Exactly solvable pieces for the SU(4) Heisenberg model on a partly triangle-decorated trellis lattice, J = (1/3, 1, 1, 1)

SU(4) spins, each with four colours, sit on the infinite trellis lattice with an extra site joined to both ends of each bond of one kind. Its 2D cell has four sites (A1, A2, B1, B2), and A1(1,0) is A1 shifted by (1,0) cells. Each cell's nine bonds form four symmetry classes:
class 1, J₁ = 1/3: A1–A1(1,0), A2–A2(1,0) (original bonds, making chains)
class 2, J₂ = 1: A1–A2, A1–A2(1,0) (original bonds, making chains)
class 3, J₃ = 1: A1–B1, A1–B2, A2–B1(−1,0), A2–B2 (making chains)
class 4, J₄ = 1: A1–A2(0,1) (original bonds, making dimers)
H = Σ J Pᵢⱼ counts each bond once, and Pᵢⱼ swaps two sites' colours. Bound the ground-state energy per site, e.

Decimal bounds are rounded outwards (lower ones down, upper ones up). Gaps and percentages come from the printed numbers.

Let pₖ be the mean of ⟨P⟩ over class k. The classes have 1/2, 1/2, 1 and 1/4 bonds per site, so e = (1/6)p₁ + (1/2)p₂ + p₃ + (1/4)p₄. An operator inequality on a small piece, averaged over its symmetry copies, constrains p₁, p₂, p₃ and p₄ in any state. Minimizing e under such constraints gives a lower bound. A piece's sites are numbered as listed. The sum C of all swaps within a set equals Σ (column − row) over the boxes of its Young diagram, which has at most four rows, and subsets' diagrams combine by the Littlewood–Richardson rule. Diagrams are given by row lengths, in the order of the C terms.

Single bonds allow −1 ≤ p₁, p₂, p₃, p₄ ≤ 1, so e ≥ −23/12, with the optimum p = (−1, −1, −1, −1).

Stars.
(a) On the five-arm star {A1, A2, B1, B2, A2(1,0), A2(0,1)}, P₁₂+P₁₃+P₁₄+P₁₅+P₁₆ = C(1…6) − C(2…6) has minimum −3, at [2,2,1,1] [2,2,1] (C = −5, −2) and [3,1³] [3,1,1] (C = −3, 0), and next −2, for example at [3,2,1] [3,2] (C = 0, 2). Its bonds 1–2, 1–5 (class 2), 1–3, 1–4 (class 3) and 1–6 (class 4) give 2p₂ + 2p₃ + p₄ ≥ −3, which the last optimum's −5 violates.
(b) On the seven-arm star {A1, A2, B1, B2, A1(1,0), A1(−1,0), A2(1,0), A2(0,1)}, P₁₂+P₁₃+P₁₄+P₁₅+P₁₆+P₁₇+P₁₈ = C(1…8) − C(2…8) has minimum −3, at [3,2,2,1] [3,2,2] (C = −4, −1), [3,3,1,1] [3,3,1] (C = −2, 1), [4,2,1,1] [4,2,1] (C = 0, 3) and others, and next −2. Its bonds 1–5, 1–6 (class 1), 1–2, 1–7 (class 2), 1–3, 1–4 (class 3) and 1–8 (class 4) give 2p₁ + 2p₂ + 2p₃ + p₄ ≥ −3, which the last optimum's −7 violates.
By p₃ ≥ −1, (a) and (b), e = (1/2)p₃ + (1/6)(2p₂ + 2p₃ + p₄) + (1/12)(2p₁ + 2p₂ + 2p₃ + p₄) ≥ −1/2 − 1/2 − 1/4 = −5/4, now at p = (0, −1/2, −1, 0).

Simplices gain nothing, as p = (0, −1/2, −1, 0) still satisfies both inequalities kept for these pieces: p₁ + 2p₂ ≥ −3, from equal weights on the triangle {A1, A2, A2(1,0)}; and p₂ + 2p₃ ≥ −3, from equal weights on the triangle {A1, A2, B2}.

Complete multipartite pieces.
(c) On the complete bipartite graph of 2 + 3 sites {A1, A2, B2, A1(−1,0), A2(1,0)}, P₁₃+P₁₄+P₁₅+P₂₃+P₂₄+P₂₅ = C(1…5) − C(3…5) − C(1,2) has minimum −4, at [2,1³] [2,1] [1,1] (C = −5, 0, −1), and next −3, for example at [2,1³] [1³] [2] (C = −5, −3, 1). Its bonds 1–4, 2–5 (class 1), 1–5, 2–4 (class 2) and 1–3, 2–3 (class 3) give 2p₁ + 2p₂ + 2p₃ ≥ −4, which the last optimum's −3 satisfies.
They gain nothing, as p = (0, −1/2, −1, 0) still satisfies all 4 inequalities kept for these pieces. The others aren't listed here.

Pieces with weighted inner bonds.
(d) On the triangle {B1, A1, A2(1,0)}, 2(P₁₂+P₁₃) − P₂₃ = 2C(1…3) − 3C(2,3) has minimum −3, at [1³] [1,1] (C = −3, −1) and [2,1] [2] (C = 0, 1), and next 3, for example at [2,1] [1,1] (C = 0, −1). Its bonds 2–3 (class 2) and 1–2, 1–3 (class 3), counted with their weights, give −p₂ + 4p₃ ≥ −3, which the last optimum's −7/2 violates.
The new optimum also rests on a piece of an earlier kind.
(e) On the six-arm star {A1, A2, B1, B2, A1(1,0), A1(−1,0), A2(1,0)}, P₁₂+P₁₃+P₁₄+P₁₅+P₁₆+P₁₇ = C(1…7) − C(2…7) has minimum −3, at [2³,1] [2³] (C = −6, −3), [3,2,1,1] [3,2,1] (C = −3, 0) and [4,1³] [4,1,1] (C = 0, 3), and next −2. Its bonds 1–5, 1–6 (class 1), 1–2, 1–7 (class 2) and 1–3, 1–4 (class 3) give 2p₁ + 2p₂ + 2p₃ ≥ −3, which the last optimum's −3 just meets.
By (a), (e), (b) and (d), e = (13/60)(2p₂ + 2p₃ + p₄) + (1/20)(2p₁ + 2p₂ + 2p₃) + (1/30)(2p₁ + 2p₂ + 2p₃ + p₄) + (1/10)(−p₂ + 4p₃) ≥ −13/20 − 3/20 − 1/10 − 3/10 = −6/5, now at p = (0, −3/5, −9/10, 0).

Trial states give upper bounds.
A group of n sites, antisymmetrized in n colours, has P = −1 inside. Between groups of n and m sites with s colours in common, ⟨P⟩ = s/(nm).
Colour {A1, A2, B2} with 1,2,3, {B1, A2(1,0), B2(1,0)} with 1,3,4, {A1(0,1), B1(0,1), B2(0,1)} with 2,3,4 and {A2(0,1), A1(−1,1), B1(−1,1)} with 1,2,4, and repeat by (2,−1) and (1,1). Then p₁ = 2/9, p₂ = (2 × (−1) + 4 × 2/9)/6 = −5/27, p₃ = (8 × (−1) + 4 × 2/9)/12 = −16/27 and p₄ = 2/9, so e ≤ −16/27 < −0.5925.
Colour {A1, B1, B2, A2(1,0)} with 1,2,3,4, and repeat in every cell. Then p₁ = 1/4, p₂ = (−1 + 1/4)/2 = −3/8, p₃ = (3 × (−1) + 1/4)/4 = −11/16 and p₄ = 1/4, so e ≤ −37/48 < −0.7708.
Random colours have e = 23/48, and the second state gains 5/4 on that.

Each row keeps the pieces above it, except in the last column. Gaps run from the exact fractions above to the −37/48 of the second state, relative to that gain.
pieces added | inequalities kept for these pieces (the strongest for each left side) | e ≥ | gap | e ≥ from these and single bonds
single bonds | 8 | −1.9167 | 92% | −1.9167
stars | 36 | −1.2500 | 38% | −1.2500
simplices | 2 | −1.2500 | 38% | −1.9167
complete multipartite pieces | 4 | −1.2500 | 38% | −1.7500
pieces with weighted inner bonds | 86 | −1.2000 | 34% | −1.6334
The last column also rests on:
  −p₁ + 4p₂ ≥ −3, from weights 2 (1–2, 1–3) and −1 (2–3) on the triangle {A1, A2, A2(1,0)}
  4p₁ + 3p₂ + 4p₃ ≥ −7, from weights 2 (1–3, 1–4, 1–5, 2–3, 2–4, 2–5) and −1 (1–2) on the 5-site piece {A1, A2, B2, A1(−1,0), A2(1,0)}
  for complete multipartite pieces, e = (1/3)p₂ + (5/6)p₃ + (1/4)p₄ + (1/12)(2p₁ + 2p₂ + 2p₃) ≥ −1/3 − 5/6 − 1/4 − 1/3 = −7/4
  for pieces with weighted inner bonds, e = (1/4)p₄ + (7/60)(−p₁ + 4p₂) + (43/240)(−p₂ + 4p₃) + (17/240)(4p₁ + 3p₂ + 4p₃) ≥ −1/4 − 7/20 − 43/80 − 119/240 = −49/30
Of the inequalities kept in all rows together, 119 aren't printed above, as no bound in the table needs them.

So −1.2000 ≤ e ≤ −0.7708. The second state leaves slack 9/8 in (a), 11/8 in (e), 13/8 in (b) and 5/8 in (d). Multiplied by 13/60, 1/20, 1/30 and 1/10, that is 56.8%, 16.0%, 12.6% and 14.6% of the gap of 103/240. With e ≤ −37/48, single bonds and the lettered inequalities force p₂ ≤ 0.500; p₃ ≤ −0.041. Separable pairs have p₃ ≥ 0, so there are entangled bonds in class 3.

With unweighted pieces alone, the bound depends on the number of colours as follows:
colours | inequalities that decide | e ≥
2 | p₁ + p₄ ≥ −1 (two-arm star); p₂ + 2p₃ + p₄ ≥ −1 (four-arm star); p₂ + 2p₃ ≥ 0 (triangle) | −1/4
3 | 2p₃ + p₄ ≥ −2 (three-arm star); 2p₂ + 2p₃ ≥ −2 (four-arm star); 2p₁ + 2p₃ ≥ −2 (four-arm star); p₂ + 2p₃ + p₄ ≥ −2 (four-arm star) | −1
4 | p₃ ≥ −1 (bond); 2p₂ + 2p₃ + p₄ ≥ −3 (five-arm star); 2p₁ + 2p₂ + 2p₃ + p₄ ≥ −3 (seven-arm star) | −5/4
5 | p₃ ≥ −1 (bond); 2p₂ + 2p₃ + p₄ ≥ −4 (five-arm star); 2p₁ + 2p₂ + 2p₃ + p₄ ≥ −4 (seven-arm star) | −3/2
6 | p₂ ≥ −1 (bond); p₃ ≥ −1 (bond); p₄ ≥ −1 (bond); 2p₁ + 2p₂ + 2p₃ + p₄ ≥ −5 (seven-arm star) | −7/4
8 | p₁ ≥ −1 (bond); p₂ ≥ −1 (bond); p₃ ≥ −1 (bond); p₄ ≥ −1 (bond) | −23/12